Hydrogen in a hard sphere with a field gradient

In atomic units and without spin, H = ½p² − 1/r + 0.04(2z² − x² − y²) in the continuum ball r < 4, with ψ = 0 at its wall. Enclose E, the lowest level with L_z = 0 and odd parity in z. Levels are counted within that sector.

Bounds are rounded outwards (lower ones and floors down, upper ones up). Gaps come from the printed numbers.

Split off U = 0.04(2z² − x² − y²), which is at least −0.64 in the ball. The rest separates, and local energies bound its first levels:
level | orbital | at least | with U = −0.64
1 | 2p | 0.1435 | −0.4965
2 | 4f | 1.1430 | 0.5030
3 | 3p | 1.2615 | 0.6215
4 | 6h | 2.3869 | 1.7469

Try f = r(4 − r)Y(1, 0), where Y(ℓ, m) are normalized spherical harmonics with Condon–Shortley signs.
  (2z² − x² − y²)Y(1, 0) = r²[(4/5)Y(1, 0) + (6√21/35)Y(3, 0)], and ⟨r²⟩ = 20/3.
With ⟨½p²⟩ = 21/32 and ⟨1/r⟩ = 7/16, E ≤ 0.65625 − 0.4375 + 16/75 ≤ 0.4321, and the variance is 0.3013. Temple's bound E ≥ ⟨H⟩ − variance/(ρ − ⟨H⟩) needs a floor ρ under level 2 but above ⟨H⟩, and 0.5030 is one.

To raise it, replace U by sU − 0.64(1 − s), so that every level rises with s. A floor ρ for one level then stays valid at larger s. There, each negative root of (H − ρ)v = μ(H − ρ)²v in a basis gives a floor ρ + 1/μ for one of the levels below (Lehmann). With 56 polynomials, and each s chosen beforehand from their Ritz values:
s | floor used | new floors, from level 1 | seconds, given the matrices
1 | 1.7469 for level 4 | 0.2718, 1.1806, 1.5319 | 0.002
With ρ = 1.1806 as the floor for level 2, the single function f gives E ≥ 0.43208 − 0.3013/0.7485 ≥ 0.02. Four orthogonal functions, each normalized, do better:
function | row of H | row of H² | coefficient
r(4 − r)Y(1, 0) | 0.4321, 0.4138, 0.2316, 0 | 0.48798, 1.34704, 0.55179, 0.31258 | 20
r(4 − r)(r − 5/2)Y(1, 0) | 0.4138, 1.6837, 0.1794, 0.1723 | 1.34704, 5.50283, 0.90667, 1.40078 | −4
r³(4 − r)Y(3, 0) | 0.2316, 0.1794, 1.5719, 0.8392 | 0.55179, 0.90667, 4.29715, 8.63125 | −4
r³(4 − r)(r − 3)Y(3, 0) | 0, 0.1723, 0.8392, 3.9623 | 0.31258, 1.40078, 8.63125, 32.63506 | 1
That mixture has ⟨H⟩ ≈ 123.2767/433 ≈ 0.2847, ⟨H²⟩ ≈ 42.07434/433 ≈ 0.09717 and variance 0.0161, so 0.266 ≤ E ≤ 0.285.

Lehmann's lower bound is Temple's for the best mixture. Here it and Ritz's upper bound use polynomials in r, x, y and z that vanish at the wall, and Δ ≈ 0.909 is the distance to level 2.
degree | functions | Lehmann from 0.5030 | Lehmann from 1.1806 | Ritz | gap/Δ | seconds, given the matrices
2 | 1 | −3.9 | 0.02 | 0.44 | 0.46 | 0.003
3 | 2 | 0.03 | 0.253 | 0.308 | 0.061 | 0.003
4 | 4 | 0.190 | 0.269 | 0.281 | 0.013 | 0.003
5 | 6 | 0.262 | 0.2709 | 0.2727 | 0.0020 | 0.003
6 | 9 | 0.2675 | 0.27179 | 0.27203 | 2.6e-4 | 0.003
8 | 16 | 0.271739 | 0.2718158 | 0.2718186 | 3.1e-6 | 0.003
10 | 25 | 0.27181574 | 0.271816237 | 0.271816290 | 5.8e-8 | 0.003

The best function has ⟨2z² − x² − y²⟩ ≈ 2.36 (f has 5.33), and its largest weights are 0.9696 on Y(1, 0), 0.0300 on Y(3, 0), 3.4e-4 on Y(5, 0) and 1.8e-6 on Y(7, 0) (uncertified).

Scaling the applied field:
factor | steps in s | level 2's floor before | after | lower | upper
0.1 | 0 | 1.0790 | 1.0790 | 0.159711 | 0.159713
0.3 | 1 | 0.9510 | 1.1734 | 0.189668 | 0.189669
0.7 | 1 | 0.6950 | 1.1826 | 0.240667 | 0.240669
1 | 1 | 0.5030 | 1.1806 | 0.271816 | 0.271817
1.3 | 2 | 0.3110 | 1.1745 | 0.297377 | 0.297378